Is the CCSD density matrix that of any state? Cyanoketene (C₃HNO) with C3–N at 1.7 Å, (8e, 8o)

The model geometry is planar Cs, with these bond lengths in Å: C1–O 1.15; C1–C2 1.29; C2–C3 1.41; C3–N 1.14; C2–H 1.08. Angles: O–C1–C2 180°, C2–C3–N 180°, C3–C2–C1 122°, H–C2–C1 122°. From there C3–N is set to 1.7 Å, the pieces moving rigidly. H is the Coulomb Hamiltonian of 8 electrons in the 8 natural orbitals of a ¹A′ CASSCF/6-31G solution, with 13 inner orbitals (11 a′, 2 a″) kept full. This finite model is defined by its integrals in double precision, and its lower bounds say nothing about the continuum.

Orbitals (Cs labels; main atomic weights):
1 (a′): σ(C2–C3); C2 2p 39%, C3 2s 28%, C3 2p 21%
2 (a′): σ(C3–N); N 2p 47%, C3 2s 28%
3 (a″): π(C3–N); N 2p 61%, C3 2p 36%
4 (a′): in-plane π(C3–N); N 2p 55%, C3 2p 44%
5 (a′): in-plane π*(C3–N); C3 2p 53%, N 2p 45%
6 (a″): π*(C3–N); C3 2p 54%, N 2p 38%
7 (a′): σ*(C3–N); N 2p 51%, C3 2s 28%
8 (a′): σ*(C2–C3); C3 2p 36%, C2 2p 26%, C2 2s 19%

The determinant Φ with occupations |22220000⟩ lies at −243.0304 hartree. E is H's lowest singlet eigenvalue, in millihartree (mEh) from there, and −E will be called the correlation energy. Which positivity conditions do the CCSD moments break, and does that take the CCSD energy below E?

Energy bounds are rounded outwards (lower ones down, upper ones up), and the Hartree–Fock, MP2, CCSD and CCSD(T) energies towards E. The bounds' gaps, and the percentages that follow, come from the printed numbers.

⟨H⟩ is linear in the one- and two-electron density matrices (the moments), so its minimum under conditions that every state obeys is a lower bound, here certified in interval arithmetic. The minimizing moments are called the optimum. With annihilators a, occupations n = a†a and their total N, ⟨B†B⟩ ≥ 0 for any linear combination B of monomials aa (D), a†a† (Q) or a†a (G). For aaa (T1) or a†aa (T2), the three-electron terms cancel in ⟨B†B + BB†⟩ ≥ 0. The moments are spin-invariant, and obey the sum rules ⟨X(N − 8)⟩ = ⟨XS_z⟩ = 0 for X = 1 or a†a.

Full CI (924 ¹A′ functions) gives a state Ψ with the leading weights |22220000⟩ 0.737, |22202000⟩ 0.066, |22020200⟩ 0.049, |22111100⟩ 0.047, |21211010⟩ 0.022, |21120110⟩ 0.021. Ψ proves E ≤ −267.78 and is numerically exact, so a lower bound's gap to that is its own slack. MP2, CCSD (iterated from the CISD amplitudes) and CCSD(T) are floating-point values for the same H, on the restricted Hartree–Fock solution that Φ relaxes to. Its HOMO–LUMO gap is 0.46 hartree. In mEh from Φ, it lies at −22.00, MP2 at −191.79, CCSD at −256.72 and CCSD(T) at −275.22.

The CCSD moments are symmetrized matrix elements between its left (Λ) and right states. They obey the sum rules and give its energy, but since the two states differ, squares need not be positive. Like the optima, they are uncertified. In this selection, n with no arrow counts both spins, and S is an orbital's spin.
rounded mean of | Ψ | CCSD | DQG+T1+T2 | DQG
n₁ | 1.983 | 1.984 | 1.982 | 1.974
n₂ | 1.900 | 1.915 | 1.896 | 1.890
n₃ | 1.778 | 1.833 | 1.769 | 1.776
n₄ | 1.741 | 1.769 | 1.737 | 1.737
n₅ | 0.259 | 0.232 | 0.264 | 0.264
n₆ | 0.222 | 0.166 | 0.230 | 0.222
n₇ | 0.102 | 0.087 | 0.107 | 0.114
n₈ | 0.014 | 0.013 | 0.014 | 0.022
a†₅↑a†₅↓a₄↓a₄↑ | −0.264 | −0.257 | −0.263 | −0.269
a†₆↑a†₆↓a₃↓a₃↑ | −0.235 | −0.204 | −0.235 | −0.234
a†₇↑a†₇↓a₂↓a₂↑ | −0.125 | −0.115 | −0.128 | −0.133
S₃·S₄ | −0.037 | −0.042 | −0.040 | −0.040
S₂·S₄ | −0.018 | −0.018 | −0.020 | −0.021

An eigenvalue is the least value of a condition's mean square over B with coefficients of norm 1. For the CCSD moments:
condition | eigenvalue | its operator B
D | −0.011 | 0.90 a₆↓a₆↑ − 0.35 a₅↓a₅↑ + 0.20 a₃↓a₃↑ + …
Q | −0.011 | 0.90 a†₃↑a†₃↓ − 0.35 a†₄↑a†₄↓ + 0.20 a†₆↑a†₆↓ + …
G | −0.016 | 0.54 a†₃↑a₆↑ + 0.54 a†₃↓a₆↓ + 0.36 a†₄↑a₅↑ + 0.36 a†₄↓a₅↓ − 0.19 a†₂↑a₇↑ + …
T1 | −0.0065 | 0.77 a₈↑a₃↓a₃↑ − 0.34 a₈↑a₄↓a₄↑ + 0.31 a₇↑a₃↓a₃↑ + 0.21 a₆↑a₃↓a₂↑ + 0.17 a₈↑a₆↓a₆↑ + …
T2 | −0.023 | 0.48 n₆↑a₃↑ + 0.32 n₆↓a₃↑ + 0.26 a†₃↓a₆↓a₃↑ − 0.22 a†₃↓a₆↓a₆↑ + 0.21 a†₄↓a₅↓a₃↑ + …

CCSD violates D, for example on orbitals 3 [π(C3–N)] and 6 [π*(C3–N)]. Take B₁ = a₃↓a₃↑ and B₂ = a₆↓a₆↑.
rounded mean of | Ψ | CCSD
B₁†B₁ = n₃↑n₃↓ | 0.849 | 0.872
B₂†B₂ = n₆↑n₆↓ | 0.071 | 0.039
B₁†B₂ = a†₃↑a†₃↓a₆↓a₆↑ | −0.235 | −0.204
In the last column the cross term's size exceeds the Cauchy–Schwarz limit √(0.872×0.039) = 0.184. For B = B₁ + 4B₂, ⟨B†B⟩ = 0.872 + 16×0.039 − 8×0.204 = −0.136, against 0.105 in Ψ.

CCSD violates Q, for example on orbitals 3 [π(C3–N)] and 6 [π*(C3–N)]. Take B₁ = a†₆↑a†₆↓ and B₂ = a†₃↑a†₃↓.
rounded mean of | Ψ | CCSD
B₁†B₁ = (1−n₆↑)(1−n₆↓) = 1 − n₆↑ − n₆↓ + n₆↑n₆↓ | 0.849 | 0.873
B₂†B₂ = (1−n₃↑)(1−n₃↓) = 1 − n₃↑ − n₃↓ + n₃↑n₃↓ | 0.071 | 0.039
B₁†B₂ = a₆↓a₆↑a†₃↑a†₃↓ = a†₃↑a†₃↓a₆↓a₆↑ | −0.235 | −0.204
In the last column the cross term's size exceeds the Cauchy–Schwarz limit √(0.873×0.039) = 0.185. For B = B₁ + 4B₂, ⟨B†B⟩ = 0.873 + 16×0.039 − 8×0.204 = −0.135, against 0.105 in Ψ.

CCSD violates G, for example on orbitals 3 [π(C3–N)], 4 [in-plane π(C3–N)], 5 [in-plane π*(C3–N)] and 6 [π*(C3–N)]. Take B₁ = a†₆↑a₃↓, B₂ = a†₄↑a₅↓ and B₃ = a†₃↑a₆↓.
rounded mean of | Ψ | CCSD
B₁†B₁ = n₃↓(1−n₆↑) = n₃↓ − n₃↓n₆↑ | 0.863 | 0.888
B₂†B₂ = (1−n₄↑)n₅↓ = n₅↓ − n₄↑n₅↓ | 0.104 | 0.091
B₃†B₃ = (1−n₃↑)n₆↓ = n₆↓ − n₃↑n₆↓ | 0.085 | 0.054
B₁†B₂ = a†₃↓a₆↑a†₄↑a₅↓ = −a†₃↓a†₄↑a₆↑a₅↓ | −0.104 | −0.107
B₁†B₃ = a†₃↓a₆↑a†₃↑a₆↓ = −a†₃↑a†₃↓a₆↓a₆↑ | 0.235 | 0.204
B₂†B₃ = a†₅↓a₄↑a†₃↑a₆↓ = −a†₃↑a†₅↓a₆↓a₄↑ | −0.056 | −0.058
For B = B₁ − 2B₂ − 5B₃, the last column gives ⟨B†B⟩ = 0.888 + 4×0.091 + 25×0.054 + 4×0.107 − 10×0.204 − 20×0.058 = −0.170, against 0.350 in Ψ.

CCSD violates T1, for example on orbitals 3 [π(C3–N)], 6 [π*(C3–N)] and 8 [σ*(C2–C3)]. Take B₁ = a₈↑a₆↓a₆↑ and B₂ = a₈↑a₃↓a₃↑ (braces are anticommutators).
rounded mean of | Ψ | CCSD
{B₁†, B₁} = n₆↑n₆↓n₈↑ + (1−n₆↑)(1−n₆↓)(1−n₈↑) = 1 − n₆↑ − n₆↓ − n₈↑ + n₆↑n₆↓ + n₆↑n₈↑ + n₆↓n₈↑ | 0.8442 | 0.8663
{B₂†, B₂} = n₃↑n₃↓n₈↑ + (1−n₃↑)(1−n₃↓)(1−n₈↑) | 0.0758 | 0.0455
{B₁†, B₂} = [n₈↑ + (1−n₈↑)]a†₆↑a†₆↓a₃↓a₃↑ = a†₆↑a†₆↓a₃↓a₃↑ | −0.2348 | −0.2044
In the last column the cross term's size exceeds the Cauchy–Schwarz limit √(0.8663×0.0455) = 0.1985. For B = B₁ + 4B₂, ⟨B†B + BB†⟩ = 0.8663 + 16×0.0455 − 8×0.2044 = −0.0409, against 0.1786 in Ψ.

CCSD violates T2, for example on orbitals 3 [π(C3–N)], 6 [π*(C3–N)] and 8 [σ*(C2–C3)]. Take B₁ = a†₈↓a₃↓a₃↑ and B₂ = a†₈↓a₆↓a₆↑.
rounded mean of | Ψ | CCSD
{B₁†, B₁} = n₃↑n₃↓(1−n₈↓) + (1−n₃↑)(1−n₃↓)n₈↓ = n₈↓ + n₃↑n₃↓ − n₃↑n₈↓ − n₃↓n₈↓ | 0.8442 | 0.8662
{B₂†, B₂} = n₆↑n₆↓(1−n₈↓) + (1−n₆↑)(1−n₆↓)n₈↓ | 0.0759 | 0.0453
{B₁†, B₂} = [(1−n₈↓) + n₈↓]a†₃↑a†₃↓a₆↓a₆↑ = a†₃↑a†₃↓a₆↓a₆↑ | −0.2348 | −0.2044
In the last column the cross term's size exceeds the Cauchy–Schwarz limit √(0.8662×0.0453) = 0.1981. For B = B₁ + 4B₂, ⟨B†B + BB†⟩ = 0.8662 + 16×0.0453 − 8×0.2044 = −0.0442, against 0.1802 in Ψ.

The lower bounds L are:
conditions | L | gap over −E | seconds
DQ | −1764.08 | 559% | 0.2
DQG | −296.21 | 11% | 0.3
DQG+T1 | −283.01 | 5.7% | 0.7
DQG+T1+T2 | −272.33 | 1.7% | 5.5
Each comes with an identity ⟨H⟩ − L = a sum of squares, which holds for any moments that obey the sum rules. Split by condition, the certificates found give, in mEh:
certificate | moments | D | Q | G | T1 | T2 | rounding | ⟨H⟩ − L
DQ | Ψ | 706.44 | 789.85 | – | – | – | 0.01 | 1496.30
DQ | CCSD | 704.08 | 803.28 | – | – | – | 0.00 | 1507.36
DQG | Ψ | 3.03 | 4.78 | 20.61 | – | – | 0.01 | 28.43
DQG | CCSD | 2.30 | 4.29 | 32.90 | – | – | 0.00 | 39.49
DQG+T1 | Ψ | 0.62 | 1.09 | 7.76 | 5.76 | – | 0.00 | 15.23
DQG+T1 | CCSD | −0.19 | 0.11 | 21.90 | 4.47 | – | 0.00 | 26.29
DQG+T1+T2 | Ψ | 0.01 | 0.06 | 1.65 | 0.00 | 2.82 | 0.01 | 4.55
DQG+T1+T2 | CCSD | 0.01 | 0.11 | 10.55 | 0.00 | 4.95 | −0.01 | 15.61

CCSD is at least 11.06 mEh above E (about 4.1% of −E), although no state has its moments. Only DQG+T1+T2 shows that CCSD(T) is below E, and puts it at least 2.89 mEh below (about 1.1% of −E). MP2 is at least 75.99 mEh above E (about 28% of −E).